Anticommutation bounds for Ising bonds with mixed axes in a field on a triangular antiprism

With Pauli matrices X, Y, Z on 6 sites, H is the sum of
XᵢXⱼ on i–j = 1–4, 2–5, 3–6
3ZᵢZⱼ on i–j = 1–2, 1–3, 1–5, 2–3, 2–6, 3–4, 4–5, 4–6, 5–6
−2Zᵢ on every site
Bound its lowest eigenvalue E₀.

Bounds, including those on the stars' eigenvalues, are rounded outwards (lower ones down, upper ones up). Percentages come from the printed bounds.

The 18 terms alone give E₀ ≥ −3×1 − 9×3 − 6×2 = −42. If strings P anticommute in pairs, (Σ cP)² = Σ c². Split H into such groups, and add up their minima:
  X₁X₄ + 3Z₄Z₅ ≥ −√10
  X₂X₅ + 3Z₁Z₂ ≥ −√10
  X₃X₆ + 3Z₂Z₆ ≥ −√10
  the 12 terms left, one by one, ≥ −30
So E₀ ≥ −3×√10 − 6×3 − 6×2 ≥ −39.487.

Halving some terms between two groups does better:
  0.5X₁X₄ + 3Z₁Z₅ ≥ −√9.25
  0.5X₁X₄ + 3Z₃Z₄ ≥ −√9.25
  0.5X₂X₅ + 3Z₁Z₂ ≥ −√9.25
  0.5X₂X₅ + 3Z₄Z₅ ≥ −√9.25
  0.5X₃X₆ + 3Z₂Z₆ ≥ −√9.25
  0.5X₃X₆ + 3Z₅Z₆ ≥ −√9.25
  the 9 terms left, one by one, ≥ −21
So E₀ ≥ −6×√9.25 − 3×3 − 6×2 ≥ −39.249.

Or split H into stars, each with the field on a site and half of each of its bonds. Their lowest eigenvalues are at least −6.52 for {1…6}, so E₀ ≥ −39.12.

From above, take a stabilizer state with Z₁ = Z₃ = Z₆ = +1 and Z₁Z₂ = Z₁Z₅ = Z₃Z₄ = −1. Then Z₂Z₃ = Z₁Z₂·Z₁·Z₃ = −1, Z₂Z₆ = Z₁Z₂·Z₁·Z₆ = −1, Z₄Z₆ = Z₃Z₄·Z₃·Z₆ = −1, Z₅Z₆ = Z₁Z₅·Z₁·Z₆ = −1, Z₁Z₃ = Z₁·Z₃ = +1 (frustrated), Z₄Z₅ = Z₁Z₅·Z₃Z₄·Z₁·Z₃ = +1 (frustrated), Z₂ = Z₁Z₂·Z₁ = −1 (frustrated), Z₄ = Z₃Z₄·Z₃ = −1 (frustrated) and Z₅ = Z₁Z₅·Z₁ = −1 (frustrated). The other 3 terms average 0, as each anticommutes with one of these (X₁X₄ with Z₁, X₂X₅ with Z₁Z₂, X₃X₆ with Z₃). So E₀ ≤ −7×3 − 3×2 + 3×2 + 2×3 = −15.

Diagonalization certifies −15.19747 ≤ E₀ ≤ −15.19746. Relative to that upper bound, the groups are 158% off, the stars 157% and the stabilizer state 1.3%. A moment bound minimizes ⟨H⟩ requiring only ⟨O†O⟩ ≥ 0, for O in the span of 1 and:
  the 18 single Paulis (7 moments after symmetry): E₀ ≥ −21.775, 43% off
  the 18 terms, knowing only which anticommute (Lovász): E₀ ≥ −39.116, 157% off
  the terms, with their true products (19 moments): E₀ ≥ −15.685, 3.2% off
  + all strings on a site or bond (33 moments): E₀ ≥ −15.394, 1.3% off
  + products of touching terms (40 moments): E₀ ≥ −15.19820, 0.0049% off
  + products of any two terms (57 moments, 0.2 s): E₀ ≥ −15.19747, <0.001% off

Uncertified means of each type of term:
term | Lovász | last relaxation | a ground state
XX | −0.077 | −0.138 | −0.138
ZZ | −0.997 | −0.546 | −0.546
Z | 0.997 | 0.003 | 0.002